Order of two Bloch levels at X in a face-centred cubic lattice with space group Fd3̄m

A particle in the infinite continuum has H = −∇² + V, with

V = −2 C₁
C₁ = sin(x + y) sin z + cos(x − y) cos z

Lengths are in units of a/2π and energies of (2πħ/a)²/2m, for a cube of side a. Reciprocal vectors G = (h, j, l) have integer entries that are all even or all odd, and |G|² = h² + j² + l².

At Bloch vector k = (1, 0, 0), sector A is even under (x, y, z) → (x, z, y), and odd under (−x + π/2, −z + π/2, y). Sector B is even under (x + π/2, −z, y + π/2) and (−x + π/2, y, −z + π/2). Bound their lowest levels, E_A and E_B, and Δ = E_B − E_A.

Bounds are rounded outwards (lower ones down, upper ones up). Percentages and bounds on Δ come from the printed numbers.

Term by term V ≥ −(2×2) = −4, and subdividing the cell proves V ≥ v = −2.83.

Sector A has symmetrized waves of kinetic energy 1, 2, 5, …, of which six are needed.

function | kinetic energy t | mean square
f₁ = cos x − sin x | 1 | 1
f₂ = sin(y + z) − cos(y − z) | 2 | 1
f₃ = cos x sin 2y − sin x sin 2y + cos x sin 2z − sin x sin 2z | 5 | 1
f₄ = sin 2x sin(y + z) − sin 2x cos(y − z) | 6 | 1/2
f₅ = cos 2x sin(y + z) + cos 2x cos(y − z) | 6 | 1/2
f₆ = sin x cos(2y + 2z) + cos x cos(2y − 2z) | 9 | 1/2

C₁f₁ = −(1/2) f₂ + (1/2) f₄ + (1/2) f₅
Vf₁ = f₂ − f₄ − f₅
C₁f₂ = −(1/2) f₁ + (1/2) f₃ − (1/2) f₆
Vf₂ = f₁ − f₃ + f₆

So f₁ has energy θ = 1, and squared couplings (after normalization) w₂ = 1² = 1, w₄ = 1²/2 = 0.5 and w₅ = 1²/2 = 0.5. Orthogonal to f₁ and f₂, H ≥ t + v ≥ 5 − 2.83 = 2.17. So E = −0.01 is a lower bound if the Schur complement of H − E on f₁ and f₂ is nonnegative. Each other function lowers that by at most the product of its couplings over t + v − E, which leaves [[a, b], [b, c]], with
a = 1.01 − 1/3.18 ≥ 0.695
c = 2.01 − 1/2.18 − 0.5/6.18 ≥ 1.47
b = 1
As a > 0 and ac ≥ b², E_A ≥ −0.01. From above, f₁ + u f₂ has energy (1 + 2 u + 2 u²)/(1 + u²), and u = −0.62 gives E_A ≤ 0.39.

Sector B starts at t = 2, 5, 6, …, of which seven are needed.

function | t | mean square
g₁ = cos(y + z) − sin(y − z) | 2 | 1
g₂ = cos x cos 2y + sin x cos 2y + cos x cos 2z − sin x cos 2z | 5 | 1
g₃ = cos 2x cos(y + z) + cos 2x sin(y − z) | 6 | 1/2
g₄ = sin x sin(2y + 2z) − cos x sin(2y − 2z) | 9 | 1/2
g₅ = sin(3y + z) + cos(3y − z) − sin(y + 3z) + cos(y − 3z) | 10 | 2
g₆ = [sin(3y + z) + cos(3y − z) + sin(y + 3z) − cos(y − 3z)] sin 2x | 14 | 1
g₇ = [sin(3y + z) − cos(3y − z) − sin(y + 3z) − cos(y − 3z)] cos 2x | 14 | 1

C₁g₁ = (1/2) g₂ + (1/2) g₄
Vg₁ = −g₂ − g₄
C₁g₂ = (1/2) g₁ + (1/2) g₃ + (1/4) g₅ + (1/4) g₆ − (1/4) g₇
Vg₂ = −g₁ − g₃ − 0.5 g₅ − 0.5 g₆ + 0.5 g₇

Here θ = 2, and w₂ = 1² = 1 and w₄ = 1²/2 = 0.5. Keeping g₁ and g₂, with E = 1.557 below 6 − 2.83:
a = 0.443 − 0.5/4.613 ≥ 0.3346
c = 3.443 − 0.5/1.613 − 0.5/5.613 − 0.5/9.613 ≥ 2.9919
b = −1
As a > 0 and ac ≥ b², E_B ≥ 1.557. From above, g₁ + u g₂ has energy (2 − 2 u + 5 u²)/(1 + u²), and u = 0.3 gives E_B ≤ 1.698.

So far 1.167 ≤ Δ ≤ 1.708, which already puts A lower. Now let P project on a sector's n functions of least kinetic energy, listed above or not. Ritz's upper bound ignores the rest. Schur's lower bound keeps the couplings to them, but lowers V to −2.83 among them. Aronszajn's lowers W = V + 2.83 ≥ 0 to WP(PWP)⁻¹PW, and also bounds the second level, which Temple's inequality needs.

sector | n | Ritz (upper) | Schur | Aronszajn | Temple | (upper − best lower)/splitting | time
A | 1 | 1.00 | −1.31 | −0.99 | −33.76 | 138% | 6 ms
A | 3 | 0.32 | 0.06 | 0.09 | −0.19 | 16% | 5 ms
A | 8 | 0.1772 | 0.1723 | 0.1727 | 0.1540 | 0.31% | 6 ms
A | 18 | 0.173442 | 0.173392 | 0.173393 | 0.172970 | 0.0034% | 6 ms
A | 40 | 0.17339850 | 0.17339847 | 0.17339847 | 0.17339813 | 2.1×10⁻⁶% | 9 ms
B | 1 | 2.00 | 1.02 | 1.19 | 0.71 | 56% | 5 ms
B | 3 | 1.688 | 1.581 | 1.587 | 1.510 | 7.0% | 6 ms
B | 8 | 1.61871 | 1.61812 | 1.61814 | 1.61599 | 0.039% | 6 ms
B | 19 | 1.6182255 | 1.6182189 | 1.6182190 | 1.6181736 | 0.00045% | 6 ms

Hence 1.44482050 ≤ Δ ≤ 1.44482703, and A is lower. Among all the levels at this k (uncertified), E_A is shared by bands 1 and 2 and E_B is shared by bands 3 and 4.

First-order perturbation theory gives Δ = 1. Second order gives 1 − 1/1 − 1/5 ≈ −0.200 for A, which is provably too low, by about 26% of |Δ|. For B it gives 2 − 1/3 − 0.5/7 ≈ 1.595, which is provably too low, by about 1.6% of |Δ|.

Against E_B ≈ 1.6182196 (from a more precise calculation), at n = 8 the Ritz value, 1.6187056, is 0.0004860 too high and the Schur bound, 1.6181227, is 0.0000969 too low. The omitted part of the state has mean kinetic energy 19 and mean potential −0.05 (uncertified), where the bound assumes −2.83. Giving every omitted function the least of their kinetic energies, 17, makes the Schur bound 1.6180281, which multiplies its error by 2.0. Using the floor −4 instead makes the Schur bound 1.6180702, which multiplies its error by 1.5.